Two strictly correlated electrons in a nanocrystal of 12 cubes

In continuous space, the density ρ is constant on unit cubes, listed with their lowest corners: A (1,1,0) 0.8, B (1,0,1) 0.1, C (1,1,1) 0.2, D (2,1,1) 0.1, E (1,0,2) 0.1, F (2,0,2) 0.1, G (0,1,2) 0.1, H (1,1,2) 0.1, J (2,1,2) 0.1, K (0,2,2) 0.1, L (1,2,2) 0.1, M (2,2,2) 0.1. Pairs at distance d repel with w = 1/d. V is the least mean repulsion of any plan, a joint distribution of the 2 positions with density ρ.

Bounds on V are rounded outwards (lower ones down, upper ones up). Gaps come from the printed numbers.

With ∫rρ = (3.2, 3, 3) and ∫r²ρ = 17.40, the mean d² of a pair is at most 2(17.40 − 28.24/2) = 6.56, which would need a fixed centre of mass. As w is falling and convex in d², V ≥ 0.390.

A plan on cell centres becomes a continuous one, with the same distances, when all particles slide together across their cells. This one gives V ≤ 0.527:
probability | cells | d² | repulsion, rounded
0.1 | AB | 2 | 0.707
0.1 | AD | 2 | 0.707
0.1 | AE | 5 | 0.447
0.1 | AF | 6 | 0.408
0.1 | AG | 5 | 0.447
0.1 | AH | 4 | 0.500
0.1 | AJ | 5 | 0.447
0.1 | AL | 5 | 0.447
0.1 | CK | 3 | 0.577
0.1 | CM | 3 | 0.577

For a lower bound, take any plan and round each coordinate up or down at random, independently and without bias, to a mesh of spacing h. That adds a variance of h²/6 on average, so if w″ ≤ κ the repulsion rises by at most κh²/6 for each pair and axis, or κh²/2 in all. Lowering 1/d to (3c² − d²)/(2c³) for d < c makes κ = 2/c³. Whatever the plan, each cell's weight goes equally to its corners, giving node occupations m. So for any potential u on the nodes, the rounded plan costs at least the mesh bound, Σmu + min(repulsion − Σu), minimized over all their configurations. For h = 1 and c = 2.4, with an optimal u rounded:
y = 1, z = 0, x = 1, 2: m = 0.1, 0.1; u = 0.094, 0.109
y = 2, z = 0, x = 1, 2: m = 0.1, 0.1; u = 0.109, 0.124
y = 0, z = 1, x = 1, 2: m = 0.0125, 0.0125; u = 0.094, 0.109
y = 1, z = 1, x = 1, 2, 3: m = 0.1375, 0.15, 0.0125; u = 0.201, 0.216, 0.109
y = 2, z = 1, x = 1, 2, 3: m = 0.125, 0.1375, 0.0125; u = 0.212, 0.232, 0.124
y = 0, z = 2, x = 1, 2, 3: m = 0.025, 0.0375, 0.0125; u = 0.103, 0.124, 0.049
y = 1, z = 2, x = 0, 1, 2, 3: m = 0.0125, 0.075, 0.1, 0.0375; u = 0.103, 0.212, 0.226, 0.124
y = 2, z = 2, x = 0, 1, 2, 3: m = 0.025, 0.075, 0.0875, 0.0375; u = 0.12, 0.226, 0.241, 0.134
y = 3, z = 2, x = 0, 1, 2, 3: m = 0.0125, 0.025, 0.025, 0.0125; u = 0.045, 0.12, 0.134, 0.059
y = 0, z = 3, x = 1, 2, 3: m = 0.0125, 0.025, 0.0125; u = 0.028, 0.049, 0.004
y = 1, z = 3, x = 0, 1, 2, 3: m = 0.0125, 0.0375, 0.05, 0.025; u = 0.028, 0.103, 0.12, 0.049
y = 2, z = 3, x = 0, 1, 2, 3: m = 0.025, 0.05, 0.05, 0.025; u = 0.045, 0.12, 0.134, 0.059
y = 3, z = 3, x = 0, 1, 2, 3: m = 0.0125, 0.025, 0.025, 0.0125; u = 0, 0.045, 0.059, 0.015
Rounded down, Σmu is 0.3046 and the minimum is 0.0722, with particles at (2, 2, 0) and (2, 1, 3).

Finer meshes, with upper bounds from sliding plans across cells of side h (the best of which stands for V in gap/V), give
h | nodes | c | mesh bound | κh²/2, rounded up | V ≥ | V ≤ | gap/V | time
1 | 42 | 2.4 | 0.376 | 0.073 | 0.303 | 0.527 | 52% | 0.01 s
1/2 | 195 | 2.3 | 0.409 | 0.021 | 0.388 | 0.447 | 14% | 0.05 s
1/3 | 532 | 2.2 | 0.4181 | 0.0105 | 0.4076 | 0.4370 | 6.8% | 0.3 s
1/4 | 1125 | 2.1 | 0.4225 | 0.0068 | 0.4157 | 0.4331 | 4.0% | 2 s

Averages over the finest plan (uncertified):
one electron in | its partner's position | distance
A, around (1.5, 1.5, 0.5) | (1.7, 1.5, 2.4) | 2.3
B, around (1.5, 0.5, 1.5) | (1.7, 2.2, 1.3) | 2.1
C, around (1.5, 1.5, 1.5) | (1.7, 1.5, 1.4) | 2.1
D, around (2.5, 1.5, 1.5) | (0.9, 1.5, 1.2) | 2.1
E, around (1.5, 0.5, 2.5) | (1.6, 1.8, 0.6) | 2.4
F, around (2.5, 0.5, 2.5) | (1.3, 1.8, 0.9) | 2.5
G, around (0.5, 1.5, 2.5) | (2.0, 1.5, 0.8) | 2.4
H, around (1.5, 1.5, 2.5) | (1.6, 1.5, 0.2) | 2.4
J, around (2.5, 1.5, 2.5) | (1.2, 1.5, 0.5) | 2.4
K, around (0.5, 2.5, 2.5) | (1.8, 1.2, 1.0) | 2.5
L, around (1.5, 2.5, 2.5) | (1.6, 1.1, 0.7) | 2.5
M, around (2.5, 2.5, 2.5) | (1.3, 1.2, 0.9) | 2.5